Choosing moments to bound the energy of pyracylene in the Hubbard model

The molecule is C₁₄H₈, with the SMILES C1=Cc2ccc3c4c(ccc1c24)C=C3. Its 14 carbons, numbered in that order, have one π orbital each, and the 17 bonds are 1–2–…–12, 13–14, 1–11, 3–12, 6–14, 7–12 and 8–13. The Hamiltonian is H = −t Σ hᵢⱼ + U Σ nᵢ↑nᵢ↓, where hᵢⱼ = Σσ (c†ᵢσ cⱼσ + h.c.) hops along a bond. Here t = 1 and U = 8, so energies are in units of t.

E₀ is the lowest energy of this finite lattice model with 14 π electrons. Which of 10 families of constraints raise a lower bound on it most cheaply?

Bounds are rounded outwards (lower ones down, upper ones up), and in the table of candidates, shares between 1.5% and 2% are rounded down. Unless stated otherwise, gaps and percentages come from the printed numbers.

The Hückel levels are −2.562, −2, −1.732, −1 (three times), −0.414, 0, 1 (twice), 1.562, 1.732, 2 and 2.414, so 14 free electrons close a shell below a gap of 0.414, at a total of −19.42. With the interaction, the best determinant found, which breaks spin symmetry with |n↑ − n↓| up to 0.94, gives E₀ ≤ −3.7116, and a matrix-product state of bond dimension 200 gives E₀ ≤ −5.1494. Their difference, 1.4378, serves as the correlation energy.

A ground state makes the matrix ⟨A†B⟩ positive semidefinite for A, B in any list of operators, and has ⟨A†(Σnᵢ − 14)⟩ = 0, so the least ⟨H⟩ under these conditions is a lower bound. The first list has 1, cᵢσ, nᵢ, nᵢ↑nᵢ↓, cᵢ↑cᵢ↓, the spins Sᵢ and their adjoints. Averaging over spin rotations and the four permutations of the atoms that preserve H leaves 194 unknown moments, and the bound is −19.3312. No state has the optimal moments found. They make atom 1 empty, single and double with probabilities p₀ = 0.000, p₁ = 1.000 and p₂ = 0.000, for which Cauchy–Schwarz limits √(⟨h₁₂⟩² + ⟨h₁,₁₁⟩²) to √(8p₁)(√p₀ + √p₂) = 0.00, yet they have √(1.693² + 0.763²) = 1.86.

At atom 3 the equations of motion are
  [c₃↑, H] = −c₂↑ − c₄↑ − c₁₂↑ + 8n₃↓c₃↑,
  [n₃↓c₃↑, H] = 8n₃↓c₃↑ − (n₃↓c₂↑ − S⁻₃c₂↓ + c†₂↓c₃↑c₃↓) − (n₃↓c₄↑ − S⁻₃c₄↓ + c†₄↓c₃↑c₃↓) − (n₃↓c₁₂↑ − S⁻₃c₁₂↓ + c†₁₂↓c₃↑c₃↓).
They suggest some of these 10 candidates, each taken together with adjoints, spin-rotated images and i ↔ j:
- Hubbard operators: nᵢ↓cᵢ↑ on the 14 atoms
- bond hops: c†ᵢσ cⱼσ′ on the 17 bonds
- bond pairs: cᵢσ cⱼσ′ on the 17 bonds
- spin-dressed electrons: Sᶻᵢcⱼ↑ + S⁻ᵢcⱼ↓ on the 17 bonds
- charge-dressed electrons: nᵢcⱼ↑ on the 17 bonds
- electron triples: cᵢ↑cᵢ↓cⱼ↑ on the 17 bonds
- exchange operators: Sᵢ·Sⱼ on the 17 bonds
- distant pair dressings: c†ₖ↓cᵢ↑cᵢ↓ on the 26 pairs i, k two bonds apart
- distant pairs: cᵢσ cₖσ′ on the 26 pairs i, k two bonds apart
- two-site density matrices: ρ ⪰ 0 on the 17 bonds

Each round tries every candidate left. The table gives the share of the remaining gap that it closes, and in brackets the moments that it adds. Of those that close at least 2% and a third of the round's largest share, the best per added moment is kept. A row ends when its family is kept. We stop after six rounds. Figures for sets whose bounds aren't printed use unrounded values.

candidate | round 1 | round 2 | round 3 | round 4 | round 5 | round 6
Hubbard operators | 86% (74) | 76% (59)
bond hops | 80% (320) | 66% (311) | 0% (311) | 10% (291) | 1% (250) | 0.2% (247)
bond pairs | 65% (142) | 47% (133) | 0% (133) | 0% (126) | 1% (316) | 1% (285)
spin-dressed electrons | 0% (258) | 36% (243) | 54% (345)
charge-dressed electrons | 76% (258) | 59% (243) | 17% (345) | 1.7% (571) | 2% (571) | 4% (921)
electron triples | 0% (179) | 14% (167) | 0% (167) | 0% (160) | 0.1% (160) | <0.1% (107)
exchange operators | 0% (145) | 0% (145) | 0% (145) | 0% (145) | 0% (145) | 0% (145)
distant pair dressings | 1% (477) | 11% (477) | 1% (620) | 1% (970) | 4% (917)
distant pairs | 1.5% (274) | 13% (274) | 0% (261) | 19% (261)
two-site density matrices | 43% (15)

round | added | moments | largest block | seconds for the kept set | E₀ ≥ | gap/correlation energy
1 | two-site density matrices | 209 | 8 | 0.2 | −13.2930 | 566%
2 | Hubbard operators | 268 | 8 | 0.3 | −7.0930 | 135%
3 | spin-dressed electrons | 613 | 17 | 0.9 | −6.0495 | 63%
4 | distant pairs | 874 | 17 | 1.8 | −5.8782 | 51%
5 | distant pair dressings | 1791 | 30 | 7.1 | −5.8519 | 49%
6 | charge-dressed electrons | 2712 | 39 | 28 | −5.8273 | 47%

The spin-dressed electrons work together with the two-site density matrices: they raise the bound by under 0.001 in round 1, but by 2.928 in round 2. Once the Hubbard operators are in, the gain from bond hops falls from 5.337 to under 0.001. Leaving one family out of the final set multiplies its gap by 1.00 (two-site density matrices), 3.0 (Hubbard operators), 2.2 (spin-dressed electrons), 1.27 (distant pairs), 1.05 (distant pair dressings) and 1.04 (charge-dressed electrons).

Here are some uncertified moments of the optima found, beside the symmetry-averaged trial state's. Some spin correlations are left out.

moment | round 1 | round 2 | round 6 | trial state
⟨n₁⟩ | 1.000 | 1.000 | 1.000 | 1.001
⟨n₃⟩ | 1.000 | 1.000 | 1.000 | 0.999
⟨n₇⟩ | 1.000 | 1.000 | 1.001 | 1.001
⟨n₁↑n₁↓⟩ | 0.050 | 0.040 | 0.039 | 0.036
⟨n₃↑n₃↓⟩ | 0.050 | 0.055 | 0.052 | 0.047
⟨n₄↑n₄↓⟩ | 0.050 | 0.040 | 0.041 | 0.038
⟨n₇↑n₇↓⟩ | 0.050 | 0.052 | 0.053 | 0.050
⟨h₁₂⟩ | 1.127 | 0.774 | 0.733 | 0.793
⟨h₁,₁₁⟩ | 1.082 | 0.714 | 0.588 | 0.419
⟨h₃₄⟩ | 1.198 | 0.721 | 0.651 | 0.692
⟨h₃,₁₂⟩ | 0.976 | 0.678 | 0.586 | 0.495
⟨h₄₅⟩ | 1.198 | 0.778 | 0.730 | 0.584
⟨S₁·S₂⟩ | – | – | −0.499 | −0.578
⟨S₁·S₁₁⟩ | – | – | −0.337 | −0.183
⟨S₃·S₄⟩ | – | – | −0.385 | −0.453
⟨S₃·S₁₂⟩ | – | – | −0.301 | −0.242

The mean occupations per one-electron orbital, each rounded on its own, are:

level | round 1 | round 2 | round 6 | trial state
−2.562 | 2.000 | 1.786 | 1.681 | 1.638
−2.000 | 1.948 | 1.704 | 1.622 | 1.547
−1.732 | 1.986 | 1.653 | 1.578 | 1.531
−1.000 | 1.993 | 1.442 | 1.434 | 1.371
−0.414 | 1.309 | 1.195 | 1.178 | 1.256
0.000 | 0.695 | 0.994 | 0.922 | 0.821
1.000 | 0.023 | 0.550 | 0.549 | 0.621
1.562 | 0.004 | 0.380 | 0.451 | 0.561
1.732 | 0.015 | 0.342 | 0.430 | 0.482
2.000 | 0.016 | 0.291 | 0.394 | 0.431
2.414 | 0.001 | 0.228 | 0.344 | 0.381

With the multipliers checked in interval arithmetic, the families kept give −5.8273 ≤ E₀ ≤ −5.1494. For other values of U, here is the bracket with the first list and Hubbard operators, and the share of it that one more family closes.

U | 1 | 2 | 4 | 16
E₀ ≤ | −16.082 | −13.282 | −9.116 | −2.660
E₀ ≥ | −16.419 | −14.135 | −10.833 | −4.015
bond hops | 0% | 0% | 0% | 0%
bond pairs | 0% | 0% | 0% | 0%
spin-dressed electrons | 45% | 52% | 50% | 59%
charge-dressed electrons | 13% | 14% | 15% | 15%
electron triples | 0% | 0% | 0% | 0%
exchange operators | 0% | 0% | 0% | 0%
distant pair dressings | 8% | 5% | 2% | 0.1%
distant pairs | 0% | 0% | 0% | 0%
two-site density matrices | 0% | 0% | 0% | 0%